Searching for the best lower bound from a fixed number of operators: 8 electrons in 6 orbitals of cyclopropanone with its O–C2 bond stretched to 1.80 Å

Cyclopropanone (C₃H₄O, SMILES O=C1CC1, with its heavy atoms numbered from the left), with its O–C2 bond stretched from 1.19 to 1.80 Å. Its heavy atoms lie in the yz plane. We keep 8 electrons in 6 localized RHF/6-31G orbitals, and freeze the other 22. Filled in the mean field: 1 = s(O), 2 = σ(O–C2), 3 = py(O), 4 = px(O). Empty: 5 = px(C2), 6 = σ*(O–C2).

Let a_p and b_p remove an up and a down electron from orbital p, and E_pq = a_p†a_q + b_p†b_q. Then H = Σ h_pq E_pq + ½ Σ (pq|rs) (E_pq E_rs − δ_qr E_ps) is defined by these rounded integrals, with h_pq = h_qp and (pq|rs) = (qp|rs) = (rs|pq). Any others are set to zero. That can drop small repulsion integrals, apart from their mean field, which we add to h. With that and the rounding, this H is only a model of the active space. Energies are in millihartree.
h11 = −5352, h22 = −3752, h33 = −4679, h44 = −4554, h55 = −2602, h66 = −4283, h12 = −276, h16 = −126, h26 = −781, h45 = 522
(11|11) = 801, (11|22) = 431, (11|33) = 749, (11|44) = 718, (11|55) = 300, (11|66) = 668, (22|22) = 608, (22|33) = 428, (22|44) = 431, (22|55) = 505, (22|66) = 527, (33|33) = 767, (33|44) = 664, (33|55) = 300, (33|66) = 629, (44|44) = 706, (44|55) = 319, (44|66) = 610, (55|55) = 583, (55|66) = 396, (66|66) = 675
(12|12) = 32, (13|13) = 150, (14|14) = 140, (15|15) = 12, (16|16) = 115, (23|23) = 14, (24|24) = 19, (25|25) = 63, (26|26) = 146, (34|34) = 36, (35|35) = 3, (36|36) = 32, (45|45) = 48, (46|46) = 30, (56|56) = 23
(11|12) = 3, (11|16) = −26, (11|26) = 177, (11|45) = −126, (22|12) = 27, (22|16) = 68, (22|26) = −68, (22|45) = 16, (33|12) = 21, (33|16) = 13, (33|26) = 155, (33|45) = −108, (44|12) = 21, (44|16) = 15, (44|26) = 139, (44|45) = −115, (55|12) = 3, (55|16) = 44, (55|26) = −111, (55|45) = 58, (66|12) = 26, (66|16) = 40, (66|26) = 100, (66|45) = −69
(12|16) = 58, (12|26) = 12, (12|45) = −2, (13|23) = 16, (13|36) = 14, (14|15) = −40, (14|24) = 17, (14|25) = 8, (14|46) = 12, (14|56) = −6, (15|24) = −5, (15|25) = −8, (15|46) = −2, (15|56) = 5, (16|26) = −9, (16|45) = 10, (23|36) = 18, (24|25) = 20, (24|46) = 15, (24|56) = −16, (25|46) = −9, (25|56) = −34, (26|45) = −68, (34|35) = −9, (46|56) = −5

E₀ is the lowest energy of this finite-basis H for 8 electrons with total spin 0. ⟨H⟩ is linear in the moments γ_pq = ⟨E_pq⟩ and Γ(pq|rs) = ⟨E_pq E_rs⟩ − δ_qr γ_ps, the spin-free one- and two-electron reduced density matrices (RDMs). As H is real, we can take the state to be real, with γ_pq = γ_qp and Γ(pq|rs) = Γ(rs|pq) = Γ(qp|sr). Minimizing ⟨H⟩ over all values of the moments that meet a chosen set of necessary conditions is a semidefinite program, and gives a lower bound (the variational 2-RDM method, or bootstrap).

Our operators are the excitations E_pq, the triplet excitations M_pq = √6 b_p†a_q, the singlet pairs S_pq = b_q a_p + b_p a_q, the triplet pairs T_pq = √6 a_q a_p, the hole pairs S† and T†, and c_p = √2 a_p and c†. The square roots only clear fractions. Averaging a state over all directions of its spin leaves γ and Γ unchanged, so we always do so, for trial states too. Then γ and Γ determine the averages of our operators' products. Normal ordering gives
⟨E_pq†E_rs⟩ = δ_pr γ_qs + Γ(qp|rs)
⟨M_pq†M_rs⟩ = 3δ_pr γ_qs − Γ(qp|rs) − 2Γ(qs|rp)
⟨S_pq†S_rs⟩ = Γ(pr|qs) + Γ(ps|qr)

The N-representability conditions that we impose are:
- Sum rules, two for the number of electrons and one for the total spin: Σ γ_pp = 8, Σ_r Γ(pq|rr) = 7γ_pq and Σ_r Γ(pr|rq) = −2γ_pq.
- Box bounds: 0 ≤ γ_pp ≤ 2, 0 ≤ Γ(pp|qq) ≤ 4, and any other γ is within ±1 and Γ within ±2.
- ⟨A†A⟩ ≥ 0 for each single operator A above.
- The square O†O has ⟨O†O⟩ ≥ 0 for every real combination O of the operators in a chosen basis, so that their moment matrix ⟨A†B⟩ is positive semidefinite. It has a block for each type of operator, and the constant 1 counts as type E. Complete blocks give the P (S, T), Q (S†, T†) and G (E, M) conditions.

This H is small enough to diagonalize, so we do that first. To make a trial state, we take the main kets of the exact lowest state, and optimize and round their amplitudes. This trial state, which we don't normalize, gives an upper bound. In its kets, pq creates the singlet pair a_p†b_q† + a_q†b_p†, and pp creates a_p†b_p†.
ψ = 100|11 22 33 44⟩ + 30|11 22 33 45⟩ + 21|11 26 33 45⟩ − 12|11 33 44 66⟩ − 11|11 22 33 55⟩ + 10|11 26 33 44⟩ + 8|11 25 33 46⟩ − 6|11 33 44 55⟩ − 5|11 22 33 66⟩ − 5|22 33 44 66⟩ − 4|11 22 44 66⟩ + 4|11 33 55 66⟩ − 3|11 26 33 55⟩ − 3|11 33 45 66⟩ − 3|16 22 33 45⟩ − 2|12 33 44 66⟩ − 2|16 22 33 44⟩
Its energy is U ≈ −20972.086, and its correlation energy, counted from its first ket, is 82. The orbitals hold 1.99, 1.86, 2.00, 1.74, 0.26 and 0.15 electrons. By the gap we mean U minus the lower bound, and by a gain or loss a rise or fall of the lower bound. We also solve with complete blocks beforehand, and use that bound and E₀ to judge our progress and decide when to stop.

We start with these operators in the basis:
Complete blocks: S†, T†
The bound is then −21398.

We may add 11 operators, and want the smallest gap. We first choose them greedily. At each step we look for single operators or small groups that would rule out the current minimizer, and shortlist them, mainly by cheap estimates that use ψ. We try each candidate by solving again, and keep the one that raises the bound most per operator. Those that we show or work through are picked afterwards: the winner, and a sample that favours large gains and violations. Choices are made before rounding, and ties or very near ties are broken arbitrarily. Gains, losses and computed bounds follow from the rounded gaps, so a very small gain or loss shows as zero. Moments, matrix entries, weights and other diagnostics are each rounded from unrounded values, so they can disagree in the last digits, or show as zero when small. Numbers are computed in floating point unless they are called proved. Proved bounds are rounded outwards, and the windows between them come from the printed numbers, as do percentages. By the minimizer we mean the optimal moments, taken near their analytic centre if they aren't unique.

The dual solution is a certificate: it writes ⟨H⟩ as the bound plus nonnegative terms, such as weighted squares. A term's slack is its value in ψ, so the slacks add up to the gap and show where the bound, or ψ, falls short. In a tight certificate, an operator's square can therefore have a large weight only if the operator nearly annihilates ψ. A certificate's split into squares isn't unique, so squares that we quote in different places can come from different splits. If a square averages to −v at the minimizer, forcing it up to zero should raise the bound by about kv²/2, where k is its stiffness. A new operator often gains more than that, since it allows other squares too. One extra solve gives the stiffness of every square: 1/k = gᵀ(∇²Φ)⁻¹g, where g is the gradient of that average with respect to the independent moments, and Φ = −μ Σ log det is the interior-point solver's barrier, summed over the blocks and scalar inequalities, at the central path's point with μ = gap/200.

Step 1. The gap is 426. We try 12 candidates, and show 6.
Terms with most slack, taking at most one from each block: the square of T24† − 0.88 T46† + 0.34 T56† + 0.24 T25† + … with weight 91 has 119; the square of S66† + 0.95 S22† + 0.79 S55† + 0.72 S26† + … with weight 30 has 84.
The off-diagonal moments that lower the minimizer's energy most, relative to ψ, are γ45 = 0.10 (0.43 in ψ; coefficient 1044 in ⟨H⟩, counting every term with this moment), Γ(26|44) = −0.20 (0.39 in ψ; coefficient 278 in ⟨H⟩), Γ(11|26) = 0.08 (0.53 in ψ; coefficient 354 in ⟨H⟩) and Γ(26|33) = 0.08 (0.53 in ψ; coefficient 310 in ⟨H⟩).
add | lowest eigenvector of the enlarged matrix | eigenvalue −v | eigenvector's square in ψ | k | kv²/2 | gain
E26, E55, E62, E66 | 0.6 E66 − 0.5 E55 + 0.5 E26 + 0.3 E62 | −1.0 | 0.22 | 130 | 65 | 94
M24, M56, M65 | 0.7 M56 − 0.6 M65 − 0.3 M24 | −3.1 | 0.42 | 6.0 | 29 | 18
M26, M54, M66 | 0.7 M26 − 0.6 M66 − 0.3 M54 | −1.6 | 0.64 | 17 | 22 | 18
M56, M65 | 0.7 M56 − 0.7 M65 | −2.8 | 0.42 | 6.6 | 26 | 17
S26, S55 | 0.8 S55 − 0.6 S26 | −0.75 | 0.14 | 89 | 25 | 19
S55, S66 | 0.7 S55 + 0.7 S66 | −2.0 | 0.10 | 15 | 30 | 19
We keep E26, E55, E62 and E66.

Step 2. The gap is 332. We try 18 candidates, and show 10.
(a) The minimizer has Γ(56|56) = −1.09 (0.02 in ψ; coefficient 23 in ⟨H⟩) and Γ(46|56) = 0.83 (−0.02 in ψ; coefficient −10 in ⟨H⟩). For A = M56, B = M65 and C = M64,
⟨A†A⟩ = 3γ66 − 2Γ(55|66) − Γ(56|65) = 2.03
⟨A†B⟩ = −3Γ(56|56) = 3.27, ⟨B†B⟩ = 3γ55 − 2Γ(55|66) − Γ(56|65) = 1.01
⟨A†C⟩ = −3Γ(46|56) = −2.49, ⟨B†C⟩ = 3γ45 − 2Γ(45|66) − Γ(46|65) = 0.85, ⟨C†C⟩ = 3γ44 − 2Γ(44|66) − Γ(46|64) = 3.05
So O = A − B + 0.6C has ⟨O†O⟩ = −6.4, against 1.3 in ψ.
Adding M56, M64 and M65 would give the enlarged matrix the lowest eigenvalue −2.7, whose eigenvector's square has stiffness 6.7, which suggests a gain of 24. They gain 16.
(b) The minimizer has Γ(56|56) = −1.09 (0.02 in ψ; coefficient 23 in ⟨H⟩), Γ(55|55) = 0.26 and Γ(66|66) = 0.75. For O = S55 + 0.8 S66,
⟨O†O⟩ = 2Γ(55|55) + 1.28Γ(66|66) + 3.2Γ(56|56) = 0.52 + 0.96 − 3.49 = −2.01, against 0.16 in ψ.
Adding S55 and S66 would give eigenvalue −1.2 and stiffness 25, so we expect 18. They gain 13. The new minimizer satisfies this square mainly by moving Γ(56|56) from −1.09 to −0.47.
(c) The minimizer has Γ(26|45) = 1.18 (0.48 in ψ; coefficient −136 in ⟨H⟩), Γ(45|55) = −0.50 (−0.06 in ψ; coefficient 116 in ⟨H⟩), γ22 = 1.52, γ55 = 0.54, Γ(26|55) = 0.39, Γ(26|62) = −0.21 and Γ(45|54) = 0.37. For O = E45 − 0.8 E62 + 0.7 E55,
⟨O†O⟩ = [γ55 + Γ(45|54)] + 0.64[γ22 + Γ(26|62)] + 0.49[γ55 + Γ(55|55)] − 1.6Γ(26|45) + 1.4Γ(45|55) − 1.12Γ(26|55) = 0.91 + 0.84 + 0.39 − 1.89 − 0.70 − 0.44 = −0.89, against 0.82 in ψ.
Adding E45 would give eigenvalue −0.65 and stiffness 950, so we expect 201. It gains 175.
Gains from other candidates: E11 → 26; E22 → 57; E22, E44 and E45 → 217; E33 → 20; E44, E45 and E54 → 216; E45 and E54 → 211; E54 → 108.
We keep E45, which moves an electron from px(C2) to px(O).

Step 3. The gap is 156.7. We try 16 candidates, and show 7.
The minimizer has Γ(44|55) = 1.09 (0.24 in ψ) and Γ(45|55) = −0.43 (−0.06 in ψ; coefficient 116 in ⟨H⟩). For A = M45, B = M55 and C = M66,
⟨A†A⟩ = 3γ55 − 2Γ(44|55) − Γ(45|54) = 0
⟨A†B⟩ = −3Γ(45|55) = 1.28, ⟨B†B⟩ = 3γ55 − 3Γ(55|55) = 1.22
⟨A†C⟩ = −Γ(45|66) − 2Γ(46|65) = −0.20, ⟨B†C⟩ = −Γ(55|66) − 2Γ(56|65) = 0.60, ⟨C†C⟩ = 3γ66 − 3Γ(66|66) = 0.94
So O = A − 0.7B + 0.3C has ⟨O†O⟩ = −1.5, against 0.23 in ψ.
Adding M45, M55 and M66 would give eigenvalue −0.94 and stiffness 24, so we expect 11. They gain 6.4.
Other candidates:
add | eigenvector | −v | in ψ | k | kv²/2 | gain
E11 | 0.7 E55 + 0.5 E45 − 0.4 E62 − 0.3 E11 + … | −0.066 | 0.19 | 590 | 1.3 | 1.5
E12 | 0.7 E12 − 0.5 E55 + 0.4 E26 − 0.3 E45 + … | −0.12 | 0.067 | 1600 | 12 | 12.2
E33 | 0.7 E55 + 0.5 E45 − 0.4 E33 − 0.3 E62 + … | −0.38 | 0.44 | 160 | 12 | 7.2
E44 | 0.6 E55 + 0.5 E45 − 0.4 E62 − 0.4 E44 + … | −0.24 | 0.27 | 210 | 6.0 | 7.8
E54 | 0.5 E26 − 0.5 E55 − 0.4 E45 − 0.3 E54 + … | −0.17 | 0.20 | 1300 | 19 | 35.7
M45, M55 | 0.8 M45 − 0.5 M55 | −0.81 | 0.092 | 34 | 11 | 6.3
We keep E54, which moves an electron from px(O) to px(C2). To see why E26 and E54 go together, note that E26|11 26 33 45⟩ = 2 E54|11 22 33 44⟩ and E26|11 25 33 46⟩ = −E54|11 22 33 44⟩. In ψ, |11 26 33 45⟩, |11 25 33 46⟩ and |11 22 33 44⟩ have amplitudes 21, 8 and 100, so they cancel in E26 − 0.34 E54. Its square averages to 0.13 in ψ, against 0.23 for E26 alone. The new certificate has E54 in the square of E26 − 0.96 E55 + 0.55 E62 − 0.3 E54 + …, with weight 121, and its cross terms with E54 supply −71 of the coefficient −136 of Γ(26|45) in ⟨H⟩.

In tables, O combines the new operators, and perhaps some already in the basis, so that its square has a negative average at the minimizer.

Steps 4 to 6, showing only what we keep:
step | gap | add | O | ⟨O†O⟩ | in ψ | gain
4 | 121.0 | E22, E33 | E33 − E55 − 0.9 E22 + 0.7 E26 | −1.2 | 0.16 | 48.3
5 | 72.7 | E56, E65 | E56 + E65 | −2.5 | 0.48 | 19.6
6 | 53.1 | E25 | E25 − 0.9 E56 | −0.66 | 0.17 | 9.4

With 11 operators added, the bound is −21015.8 and the gap is 43.7.

Later choices can make earlier ones redundant, so we next try swaps. We take out each of the added operators in turn, try up to 20 likely others in its place, and list the best of them. For up to seven rounds we make the best swap, unless it gains very little. After the first round, a table may show only the best swap and a random sample of the others.

Swap 1. The gap is 43.7.
Slack in each block or other part of the certificate, leaving out any that rounds to zero: box bounds 0.2, single operators 1.2, E 15.5, S† 19.3, T† 7.5.
Terms with most slack: the square of E26 − 0.87 E55 − 0.42 E45 + 0.31 E33 + … with weight 185 has 10; the square of S22† + 0.83 S11† − 0.83 S12† − 0.44 S26† + … with weight 34 has 9; the square of T14† + 0.63 T25† + 0.55 T15† − 0.27 T46† + … with weight 52 has 3.6.
take out | gap without it | put in | gap then
E22 | 101.8 | E12 | 87.4
E25 | 53.1 | E44 | 48.8
E26 | 244.4 | E44 | 201.7
E33 | 110.0 | 1 | 35.5
E45 | 136.2 | E44 | 119.0
E54 | 87.3 | E44 | 69.9
E55 | 370 | E44 | 297.8
E56 | 72.7 | E46 | 66.8
E62 | 110.6 | E44 | 92.4
E65 | 56.2 | E44 | 39.5
E66 | 75.1 | 1 | 35.6
Without E33, the minimizer has γ55 = 0.77 (0.26 in ψ) and Γ(22|22) = 1.09 (1.74 in ψ). For A = E55, B = E22, C = E26 and D = 1,
⟨A†A⟩ = γ55 + Γ(55|55) = 0.95
⟨A†B⟩ = Γ(22|55) = 0.58, ⟨B†B⟩ = γ22 + Γ(22|22) = 2.60
⟨A†C⟩ = Γ(26|55) = 0.40, ⟨B†C⟩ = γ26 + Γ(22|26) = 0.59, ⟨C†C⟩ = γ66 + Γ(26|62) = 0.58
⟨A†D⟩ = γ55 = 0.77, ⟨B†D⟩ = γ22 = 1.51, ⟨C†D⟩ = γ26 = 0.22, ⟨D†D⟩ = 1
So O = A + 0.9B − 0.8C − 1.7D has ⟨O†O⟩ = −0.77, against 0.084 in ψ.
We swap E33 for the constant.

Swap 2. The gap is 35.5.
take out | gap without it | put in | gap then
1 | 110.0 | E11 | 42.7
E26 | 202.1 | E16 | 188.9
E45 | 119.7 | E61 | 116.7
E54 | 71.1 | E61 | 65.5
E65 | 40.9 | E61 | 37.2
E66 | 35.6 | E61 | 31.1
We swap E66 for E61.

Swap 3. The gap is 31.1.
Slack by part: box bounds 0.4, single operators 1.7, E 11.2, S† 13.7, T† 4.1.
Terms with most slack: the square of S22† + 0.82 S11† − 0.66 S12† + 0.36 S44† + … with weight 37 has 8; the square of E26 − 0.95 E55 − 0.62 E22 + 1.3 + … with weight 196 has 6.
take out | gap without it | put in | gap then
1 | 214.7 | E11 | 45.5
E22 | 181.2 | E66 | 110.7
E25 | 46.5 | E52 | 43.6
E26 | 205.8 | E16 | 193.8
E45 | 117.0 | E46 | 115.4
E54 | 66.5 | E52 | 63.9
E55 | 394 | E44 | 352
E56 | 66.0 | E46 | 53.3
E61 | 35.6 | E52 | 31.8
E62 | 86.9 | E64 | 82.7
E65 | 38.1 | E16 | 36.7
These swaps would gain very little, if anything, so we stop.

A greedy search favours the blocks that it has already opened. So for each block that lacks more than 6 operators at the start, we also try filling it first, and using the others only once it stops gaining. In both stages we undo any last steps that gain little per operator. These are the operators picked, with the gap after each:
Block E first: we end with the same operators as the greedy search.
Block M first: M56 and M65 → 409; M25 → 399; M45 and M55 → 377; E44, E45, E55 and E62 → 337; E26 → 202.8; E22 → 132.2.
Block S first: S45 and S55 → 399; S66 → 381; E44, E45, E55 and E62 → 345; E26 → 210.3; E22 → 124.0; the constant → 77.2; E54 → 47.5.
Block T first: we find no operator or small group in it that is worth adding.
We also try a beam search, with a tighter shortlist. It extends each basis by only its most promising candidates, and keeps the best four such bases of each size, counting those with equal gaps as one. It picks these, with the gap after each: E26, E55 and E66 → 371; E45, E54 and E62 → 121.0; E11 and E22 → 74.2; the constant → 66.9; E25 and E56 → 39.4.

We can also work downwards, by completing blocks and then repeatedly dropping the new operators that the certificate needs least, until few enough are left:
blocks completed | new operators | gap with them all | left after pruning | gap
E | 37 | 17.62 | 1, E22, E25, E26, E45, E54, E55, E56, E61, E62, E65 | 31.1
all | 121 | 10.07 | 1, E22, E25, E26, E45, E46, E54, E55, E56, E61, E62 | 37.5
We also try completing block M, block S or block T, but even that doesn't beat the greedy choice, so we don't prune them.

The best choice that we kept is the constant, E22, E25, E26, E45, E54, E55, E56, E61, E62 and E65, with a gap of 31.1 against the greedy 43.7. It has 9 operators in common with the greedy choice.

Completing every block, which gives all of P, Q and G, would leave a gap of 10.07. Adding the T1 and T2 conditions as well, ⟨O†O + OO†⟩ ≥ 0 for every cubic O, would leave 2.634.

The sum-of-squares certificate for the conditions that we chose, rounded to rational numbers and verified in exact arithmetic, proves E₀ ≥ −21003.2. These are some of its main squares:
weight | operator | slack
289 | S11† + 0.15 S12† + 0.13 S33† + 0.12 S44† + … | 1.0
196 | E26 − 0.95 E55 − 0.62 E22 + 1.3 + … | 6.3
63 | S24† + 0.51 S46† + 0.2 S25† − 0.14 S56† | 0.4
63 | S44† − 0.33 S45† + 0.06 S66† + 0.05 S55† + … | 0.8
60 | S22† + 0.27 S55† + 0.18 S66† + 0.18 S45† + … | 6.0
30 | T25† − 0.77 T46† + 0.4 T15† − 0.35 T56† + … | 1.4
Since S11† puts an electron into the nearly full s(O), it nearly annihilates ψ, and its square averages to only 0.0072 there.
Note that S22†|11 33 44 66⟩ = S66†|11 22 33 44⟩. These kets have amplitudes −12 and 100 in ψ, so they cancel in S22† + 0.12 S66†. Its square averages to 0.013 in ψ, against 0.062 for S22† alone.
Note that T46†|11 22 33 45⟩ = −T56†|11 22 33 44⟩. These kets have amplitudes 30 and 100 in ψ, so they cancel in T46† + 0.3 T56†. Its square averages to 0.34 in ψ, against 0.64 for T46† alone.

With the trial state, we have proved −21003.2 ≤ E₀ ≤ −20972.0, a window of 31.2, or 38% of ψ's correlation energy. Our earlier diagonalization gave E₀ ≈ −20973.5, so the lower bound is off by 29.7 and the upper by 1.5.